The transverse-field Ising model on a polyhedron of 2 triangles, 4 quadrilaterals and 2 pentagons, at Γ = 3

With Pauli matrices on 10 sites, H = C − Γ Σ Xᵢ and C = Σ J ZᵢZⱼ over 16 bonds:
J = −1 on 1–2, 1–5, 1–7, 2–3, 2–5, 3–4, 3–8, 4–5, 4–9, 5–6, 6–7, 6–10, 7–8, 8–9, 8–10, 9–10
Bound the lowest energy E₀.

Bounds are rounded outwards (lower ones down, upper ones up), and the values g(b) are rounded down before they are summed. Errors come from the printed bounds.

C is least, −16, in 2 configurations, such as all up. So −16 − 10×3 = −46 ≤ E₀ ≤ −30, the energy with every X = 1. Give each site half of its bonds' energy, of size at most ½Σ|J|. Xᵢ anticommutes with that, so E₀ ≥ −8×√(3² + 1.5²) − 2×√(3² + 2²) ≥ −34.044.

No off-diagonal element is positive, so E₀ ≥ min Hψ/ψ over configurations, for any ψ > 0 (Barta). Take ψ = r^(C/2) with r = 0.847. If flipping site i raises C by 2bᵢ, then Hψ/ψ = Σ g(bᵢ) with g(b) = −b/2 − 3×0.847ᵇ, which is at least −3.545 at b = 4, −3.323 at 3, −3.153 at 2, −3.041 at 1, −3 at 0, −3.042 at −1, −3.182 at −2, −3.438 at −3, −3.829 at −4. The worst configuration at each value of C:
C | configurations | down spins of the worst | Hψ/ψ
−16 | 2 | {} | 2g(4) + 8g(3) ≥ −33.674
−10 | 16 | {1} | g(4) + 5g(3) + g(2) + 2g(1) + g(−3) ≥ −32.833
−8 | 28 | {5} | g(4) + 4g(3) + 4g(1) + g(−4) ≥ −32.83
−6 | 56 | {1,5} | g(4) + 3g(3) + 3g(1) + 2g(−1) + g(−2) ≥ −31.903
−4 | 122 | {2,4} | g(4) + 3g(3) + 2g(1) + g(0) + g(−1) + 2g(−3) ≥ −32.514
−2 | 176 | {3,5} | 3g(3) + g(2) + 2g(1) + 2g(−1) + g(−3) + g(−4) ≥ −32.555
0 | 202 | {1,3,5} | 2g(3) + g(2) + 2g(1) + 2g(−1) + g(−2) + 2g(−3) ≥ −32.023
2 | 192 | {1,4,6} | g(4) + 4g(1) + g(−1) + g(−2) + 3g(−3) ≥ −32.247
4 | 132 | {2,4,8} | g(3) + 3g(1) + g(0) + g(−1) + 3g(−3) + g(−4) ≥ −32.631
6 | 64 | {1,2,4,8} | g(3) + g(1) + 4g(−1) + g(−2) + 2g(−3) + g(−4) ≥ −32.419
8 | 24 | {1,3,5,7,9} | 2g(1) + 2g(−1) + 2g(−2) + 4g(−3) ≥ −32.282
10 | 8 | {1,4,6,8} | g(1) + 3g(−1) + g(−2) + 4g(−3) + g(−4) ≥ −32.93
12 | 2 | {1,2,4,6,8} | 4g(−1) + 4g(−3) + 2g(−4) ≥ −33.578
So Barta's bound is E₀ ≥ −33.674.

The eigenvector certifies −31.55104 ≤ E₀ ≤ −31.55103. It has mean X ≈ 0.93, and weight ≈ 0.042 on the 2 minima of C. Optimized Barta and Rayleigh bounds, with sizes counted after symmetry, and errors from that upper end relative to the 1.55103 that it gains below −30:
  log ψ ∝ C (1 parameter): −33.641 (135%) and −31.493 (3.7%)
  a weight per bond (5 parameters): −33.094 (99.5%) and −31.493 (3.7%)
  + ZᵢZⱼ at distance 2 (11 parameters, 0.1 s): −32.075 (34%) and −31.5477 (0.21%)
  + all ZᵢZⱼ (15 parameters): −31.759 (13%) and −31.55022 (0.052%)
  + any function of each bᵢ (19 parameters): −31.627 (4.9%) and −31.55075 (0.018%)
Minimizing ⟨H⟩ subject only to ⟨O†O⟩ ≥ 0 needs no enumeration. It gives −31.641 (5.8%; 48 moments) with O spanned by 1 and single Paulis, −31.641 (5.8%; 106 moments) with bond ZZ too and −31.5559 (0.31%; 682 moments, 0.8 s) with all bond strings.

The two simple lower bounds at other fields, each retuned:
Γ | anticommutation ≥ | r | Barta ≥ | E₀ ≤
0.25 | −16.20 | 0.44 | −16.19 | −16.09
1 | −18.90 | 0.659 | −18.67 | −17.60
10 | −101.30 | 0.9507 | −101.11 | −100.40